Replacing the long-range repulsion in a 12-dot piece of the triangular lattice by a short-range lower bound

The dots, with one orbital each, lie on a triangular grid:

         1
   2   3   4   5   6
 7   8   9  10  11
          12

The 21 nearest-neighbour bonds are 2–3–4–5–6, 7–8–9–10–11, 1–3, 1–4, 2–7, 2–8, 3–8, 3–9, 4–9, 4–10, 5–10, 5–11, 6–11, 9–12 and 10–12. The Hamiltonian is H = −t Σ hᵢⱼ + U Σ nᵢ↑nᵢ↓ + Σ Vᵢⱼnᵢnⱼ, where hᵢⱼ = Σσ (c†ᵢσ cⱼσ + h.c.) hops along a bond. Here t = 1 and U = 4, so energies are in units of t. The last sum has each pair of dots once. At r spacings apart, Vᵢⱼ is 2/r rounded to 0.01.

E₀ is the lowest energy of this finite extended Hubbard model with three electrons. How much of the repulsion can a short-range model keep, while staying below it as an operator?

Bounds are rounded outwards (lower ones down, upper ones up), and the uniform repulsion W is rounded down. Errors come from the printed numbers.

Up to one-body terms the repulsion is ½Σᵢⱼ Vᵢⱼnᵢnⱼ, with Vᵢᵢ = U. Its rows for inequivalent dots are:
dot 1: 4.00, 1.15, 2.00, 2.00, 1.15, 0.76, 0.76, 1.00, 1.15, 1.00, 0.76, 0.76
dot 2: 1.15, 4.00, 2.00, 1.00, 0.67, 0.50, 2.00, 2.00, 1.15, 0.76, 0.55, 0.76
dot 3: 2.00, 2.00, 4.00, 2.00, 1.00, 0.67, 1.15, 2.00, 2.00, 1.15, 0.76, 1.00
dot 4: 2.00, 1.00, 2.00, 4.00, 2.00, 1.00, 0.76, 1.15, 2.00, 2.00, 1.15, 1.15
dot 5: 1.15, 0.67, 1.00, 2.00, 4.00, 2.00, 0.55, 0.76, 1.15, 2.00, 2.00, 1.00
dot 6: 0.76, 0.50, 0.67, 1.00, 2.00, 4.00, 0.44, 0.55, 0.76, 1.15, 2.00, 0.76

Put xᵢ = nᵢ − ρᵢ, with ρ = (0.1, 0.28, 0.31, 0.28, 0.32, 0.21, 0.21, 0.32, 0.28, 0.31, 0.28, 0.1) rounded from the symmetry-averaged density of H's numerical ground state, so that Σxᵢ = 0; all eigenvalues below are on such neutral vectors. If V − W is positive semidefinite on them, dropping ½x·(V − W)x can only lower the energy. This is Onsager's argument, and it leaves the repulsion W and a one-body potential. The simpler model's ground state, tried in the full H, also gives an upper bound. A uniform on-site W can be as large as V's least eigenvalue, 1.231, whose charge pattern is (0.16, 0.01, 0.08, −0.55, 0.38, −0.15, 0.15, −0.38, 0.55, −0.08, −0.01, −0.16). With W = 1.23, the dropped term's mean in H's numerical ground state is spread over V's eigenvectors as follows.

eigenvalue v | ⟨x²⟩ along it | ½(v − 1.23)⟨x²⟩
1.231 | 0.2767 | 0.0001
1.267 | 0.2918 | 0.005
1.388 | 0.2525 | 0.020
1.612 | 0.2680 | 0.051
1.934 | 0.2480 | 0.087
2.166 | 0.2531 | 0.118
2.478 | 0.1470 | 0.092
2.507 | 0.2495 | 0.159
4.263 | 0.1547 | 0.235
4.497 | 0.1472 | 0.240
7.016 | 0.0858 | 0.248

A small semidefinite program then chooses, for each of three ranges, a W that is positive semidefinite on neutral vectors and makes that mean nearly least, and V − W ⪰ 0 is checked exactly after rounding. The table has one entry of each symmetry class where some W isn't 0.

dot or pair | V | W on-site | W up to one bond | W up to two bonds
1 | 4.00 | 1.91 | 2.41 | 2.57
2 | 4.00 | 1.70 | 2.66 | 3.38
3 | 4.00 | 1.01 | 2.37 | 3.03
4 | 4.00 | 0.95 | 2.51 | 2.86
5 | 4.00 | 1.46 | 2.47 | 3.21
6 | 4.00 | 1.44 | 2.97 | 3.53
1–3 | 2.00 | 0 | 0.78 | 0.98
1–4 | 2.00 | 0 | 0.77 | 0.90
2–3 | 2.00 | 0 | 0.65 | 1.24
2–7 | 2.00 | 0 | 0.96 | 1.52
2–8 | 2.00 | 0 | 0.75 | 1.35
3–4 | 2.00 | 0 | 0.70 | 0.97
3–8 | 2.00 | 0 | 0.52 | 1.15
3–9 | 2.00 | 0 | 0.54 | 0.97
4–5 | 2.00 | 0 | 0.64 | 1.06
4–9 | 2.00 | 0 | 0.64 | 0.88
5–6 | 2.00 | 0 | 0.87 | 1.44
1–2 | 1.15 | 0 | 0 | 0.26
1–5 | 1.15 | 0 | 0 | 0.24
1–8 | 1.00 | 0 | 0 | 0.10
1–9 | 1.15 | 0 | 0 | 0.06
2–4 | 1.00 | 0 | 0 | 0.15
2–9 | 1.15 | 0 | 0 | 0.30
3–5 | 1.00 | 0 | 0 | 0.15
3–7 | 1.15 | 0 | 0 | 0.48
3–10 | 1.15 | 0 | 0 | 0.20
4–6 | 1.00 | 0 | 0 | 0.24
4–8 | 1.15 | 0 | 0 | 0.21

Each interacting model's energy is certified by Cholesky factorization in every spin sector, in about 0.04 s. The best determinant found gives −6.472, which is 0.132 above the last row's upper bound. Errors are measured from that bound, as shares of this correlation energy.

W | largest eigenvalue of V − W | dropped term's mean in H's state | Σ⟨nᵢ↑nᵢ↓⟩ in the simpler model | E₀ ≥ | E₀ ≤ | lower bound's error
none (Hartree) | 7.02 | 2.717 | 0.17 | −9.488 | −6.380 | 2185%
uniform on-site | 5.79 | 1.255 | 0.13 | −7.952 | −6.490 | 1021%
on-site | 5.56 | 1.125 | 0.13 | −7.814 | −6.502 | 917%
up to one bond | 2.39 | 0.287 | 0.10 | −6.903 | −6.593 | 227%
up to two bonds | 0.70 | 0.076 | 0.10 | −6.683 | −6.603 | 60%
all of V | 0.00 | 0.000 | 0.10 | −6.605 | −6.604 | –

Cutting V off in the fluctuations x, while keeping the one-body potential, isn't safe. Taking U alone or U and the bonds' Vᵢⱼ as W leaves least eigenvalues of −2.77 and −3.05 in V − W, and gives energies of about −4.637 and −6.318, both above E₀.